Critical couplings of the finite-range well √r (1 − r)² in two dimensions, from Birman–Schwinger traces

In the continuum in two dimensions, H = −∇² − g v(r) (ħ = 1, mass ½), with v(r) = √r (1 − r)² for r < 1 and v = 0 beyond. Bound states with |m| = 1 appear at couplings g₁ < g₂ < …. Bound the first two from the sums Tₙ = Σⱼ gⱼ⁻ⁿ, then repeat for |m| = 2 and for |m| = 3.

Bounds are rounded outwards (lower ones down, upper ones up). Percentages come from the printed numbers.

At zero energy the radial function is r f, with f″ + 3f′/r = −g v f and f(0) = 1. It joins 1/r at r = 1 when the Jost function D(g) = f(1) + f′(1)/2 vanishes. In f = Σ(−g)ⁿfₙ, with f₀ = 1, the step from v fₙ to fₙ₊₁ turns r^p into r^(p+2)/((p + 2)(p + 4)). With D = Σ(−g)ⁿdₙ, so that dₙ₊₁ = ∫₀¹ r v fₙ dr/2:

v f₀ = √r − 2r^(3/2) + r^(5/2)
f₁ = 4r^(5/2)/45 − 8r^(7/2)/77 + 4r^(9/2)/117
d₁ = 1/5 − 2/7 + 1/9 = 8/315 ≈ 0.02539683
v f₁ = 4r³/45 − 976r⁴/3465 + 1656r⁵/5005 − 1552r⁶/9009 + 4r⁷/117
f₂ = 4r⁵/1575 − 61r⁶/10395 + 184r⁷/35035 − 97r⁸/45045 + 4r⁹/11583
d₂ = 2/225 − 244/10395 + 828/35035 − 97/9009 + 2/1053 = 2581/14189175 ≈ 0.0001818992
d₃ ≈ 6.019885×10⁻⁷, d₄ ≈ 1.141313×10⁻⁹, d₅ ≈ 1.399211×10⁻¹², d₆ ≈ 1.199024×10⁻¹⁵

Decimals are shown rounded, and later steps use unrounded values. D is the determinant Π(1 − g/gⱼ) of a positive kernel, so T₁ = d₁, T₂ = d₁T₁ − 2d₂, and so on by Newton's identities:

T₂ = 64/99225 − 5162/14189175 = 38/135135 ≈ 0.00028120028
T₃ = 304/42567525 − 20648/4469590125 + 2607232/1443677610375 = 184/42514875 ≈ 4.3278970×10⁻⁶
T₄ ≈ 1.099148445×10⁻⁷ − 5.11501145×10⁻⁸ + 1.52885971×10⁻⁸ − 4.5652515×10⁻⁹ ≈ 6.9488076×10⁻⁸
T₅ ≈ 1.1248251×10⁻⁹, T₆ ≈ 1.8239906×10⁻¹¹

Positivity means Tₙ^(−1/n) < g₁ < Tₙ₋₁/Tₙ. By Bonferroni's inequalities, the first zero of D cut off at order n is a lower bound for odd n and an upper one for even n. A validated node count gives 61.636863 < g₁ < 61.636864, and brackets give each printed bound's relative error, from the middle of that interval.

n | Tₙ^(−1/n) | Tₙ₋₁/Tₙ | zero at order n
1 | 39.3 (36%) | none | 39.3 (36%)
2 | 59.6 (3.3%) | 90.4 (47%) | none
3 | 61.36 (0.45%) | 65.0 (5.5%) | 60.0 (2.7%)
4 | 61.591 (0.074%) | 62.29 (1.1%) | 61.78 (0.23%)
5 | 61.6286 (0.013%) | 61.78 (0.23%) | 61.6297 (0.012%)
6 | 61.6353 (0.0025%) | 61.669 (0.052%) | 61.63715 (0.00046%)

Four traces also define a 2×2 Ritz problem, (T₁ − gT₂)(T₃ − gT₄) = (T₂ − gT₃)², or g² − 676.7832g + 38105.07 = 0. Its roots G₁ ≈ 61.979 and G₂ ≈ 614.80 give g₁ ≤ 61.98, 1.9 times closer than T₃/T₄, and g₂ ≤ 615. Taking G₂⁻⁴ ≈ 7.00×10⁻¹² out of T₄ raises that trace's bound from 61.5917 to g₁ ≥ 61.5932, which removes 3.3% of its error. Taking G₁⁻² ≈ 0.00026032 out of T₂ gives g₂ ≥ 218, which is 18% below the node count's g₂ ≈ 267.23.

For |m| = 2, the divisor is (p + 2)(p + 6) and D = f(1) + f′(1)/4:
v f₀ = √r − 2r^(3/2) + r^(5/2)
f₁ = 4r^(5/2)/65 − 8r^(7/2)/105 + 4r^(9/2)/153
d₁ = 1/10 − 1/7 + 1/18 = 4/315 ≈ 0.01269841
v f₁ = 4r³/65 − 272r⁴/1365 + 16712r⁵/69615 − 688r⁶/5355 + 4r⁷/153
f₂ = 4r⁵/2925 − 68r⁶/20475 + 16712r⁷/5360355 − 43r⁸/32130 + 4r⁹/17901
d₂ = 1/325 − 34/4095 + 4178/487305 − 43/10710 + 1/1377 = 2591/43857450 ≈ 0.00005907776
d₃ ≈ 1.436776×10⁻⁷, d₄ ≈ 2.148656×10⁻¹⁰
T₂ = 16/99225 − 2591/21928725 = 1/23205 ≈ 0.00004309416
T₃ = 4/7309575 − 5182/6907548375 + 841898/1953210884625 = 212/929553625 ≈ 2.280665×10⁻⁷
T₄ ≈ 2.896082×10⁻⁹ − 2.545907×10⁻⁹ + 1.824478×10⁻⁹ − 8.594623×10⁻¹⁰ ≈ 1.315191×10⁻⁹
Then g² − 1473.922g + 222825.5 = 0, so 166.06 ≤ g₁ ≤ 171.1 and, from T₂, 335 ≤ g₂ ≤ 1303.

For |m| = 3, the divisor is (p + 2)(p + 8) and D = f(1) + f′(1)/6:
v f₀ = √r − 2r^(3/2) + r^(5/2)
f₁ = 4r^(5/2)/85 − 8r^(7/2)/133 + 4r^(9/2)/189
d₁ = 1/15 − 2/21 + 1/27 = 8/945 ≈ 0.008465608
v f₁ = 4r³/85 − 1744r⁴/11305 + 57544r⁵/305235 − 368r⁶/3591 + 4r⁷/189
f₂ = 4r⁵/4675 − 218r⁶/101745 + 57544r⁷/27776385 − 23r⁸/25137 + 4r⁹/25515
d₂ = 2/1275 − 436/101745 + 28772/6409935 − 23/10773 + 2/5103 = 8371/288447075 ≈ 0.00002902092
d₃ ≈ 5.543586×10⁻⁸, d₄ ≈ 6.801047×10⁻¹¹
T₂ = 64/893025 − 16742/288447075 = 262/19229805 ≈ 0.00001362468
T₃ ≈ 1.15341233×10⁻⁷ − 2.45679761×10⁻⁷ + 1.66307594×10⁻⁷ ≈ 3.596907×10⁻⁸
T₄ ≈ 3.0450003×10⁻¹⁰ − 3.9540086×10⁻¹⁰ + 4.6929832×10⁻¹⁰ − 2.7204188×10⁻¹⁰ ≈ 1.063556×10⁻¹⁰
Then g² − 2642.177g + 765469.4 = 0, so 311.4 ≤ g₁ ≤ 332 and, from T₃, 490 ≤ g₂ ≤ 2311.

In these two cases node counts give g₁ ≈ 166.90 and 315.56, and g₂ ≈ 448.84 and 673.06, so g₂/g₁ goes from 4.34 to 2.69 and 2.13. Bargmann's 1/T₁ now falls short of g₁ by 53% and 63%, and T₂^(−1/2) by 8.7% and 14%. These intervals don't order the second |m| = 1 level and the first |m| = 3 level, which the node count puts at g ≈ 267.23 and 315.56.